Is there a gap in a qutrit chain with the moves 02 ↔ 20 and 12 ↔ 21?

Each site of an infinite chain has the states |0⟩, |1⟩, |2⟩, and H = Σhᵢ, where hᵢ acts on 2 consecutive sites as P₁ + P₂ + 2P₃, with orthogonal projectors on
P₁: 2|02⟩ − 3|20⟩
P₂: 3|12⟩ − 2|21⟩
P₃: |01⟩
Bound Δ, the infimum of the positive spectrum over all finite defects and domain walls between zero-energy states.

All bounds are rounded outwards (lower ones down, upper ones up).

The moves conserve the counts N(1) and N(2). Up to period 3, the repeating patterns on which no term acts are 0, 1 and 2.

Upper bounds. H maps a finite defect in such patterns only to other shapes and positions of it, and any positive level among these is at least Δ (z is the Bloch phase per step, tried at ±1). A search of hundreds of defects for low levels gave these examples:
- …000 111… cannot move. On it H = 2.
- …000 2 000… only hops, in steps of 1. On it 13H = 13 − 6z − 6z⁻¹. At z = 1 this is 1/13.
- …222 110 222… reaches more than 1000 shapes. Keeping 3, 10, 40, 200, 1000 of them, always adding the narrowest neighbour (widths up to 4, 6, 11, 22, 47), and minimizing ⟨H²⟩/⟨H⟩, which ignores zero modes, gives Δ ≤ 0.550, 0.328, 0.0509, 0.0141, 0.0140, the last at z = 1.

On 3 sites, h₁+h₂ splits the strings on which it acts into connected classes:
001 (and 3 more with this spectrum): 2
002 020 200 (and 3 more with this spectrum): [[4,−6,0], [−6,13,−6], [0,−6,9]]/13, eigenvalues 0, 7/13, 19/13
012 021 201: [[35,−6,0], [−6,8,−6], [0,−6,35]]/13, characteristic polynomial (13x − 35)(13x² − 43x + 16), eigenvalues (43 − 3√113)/26, 35/13, (43 + 3√113)/26
102 120 210: [[4,−6,0], [−6,18,−6], [0,−6,4]]/13, eigenvalues 0, 4/13, 22/13

Lower bounds. Let εₘ be the least nonzero level of m consecutive terms with open ends. Terms more than 1 apart commute, so their products are ≥ 0, and ‖h‖ ≤ 2. Squaring the block and adding its translates, as Knabe did, then gives Δ ≥ (mεₘ − 2)/(m − 1), which no length below makes positive. A semidefinite program also looks for a γ for which H² − γH splits into positive m-term pieces and positive distant products, so Δ ≥ γ.
m | largest matrix | εₘ ≥ | in the class of | unknowns in the program | γ | seconds
2 | 3 | 4/13 | 102 | 3 | fails (≈ −0.49) | 0.03
3 | 6 | 0.1586 | 0122 | 25 | fails (≈ −0.20) | 0.04
4 | 10 | 0.0683 | 01222 | 153 | fails (≈ −0.094) | 0.1
5 | 20 | 0.0317 | 012222 | 851 | fails (≈ −0.051) | 0.7
6 | 35 | 0.0153 | 0122222 | 4603 | fails (≈ −0.032) | 28
7 | 70 | 0.00758 | 01222222 | – | not run | 0.6

So Δ ≤ 0.0140, and none of these lower bounds is positive.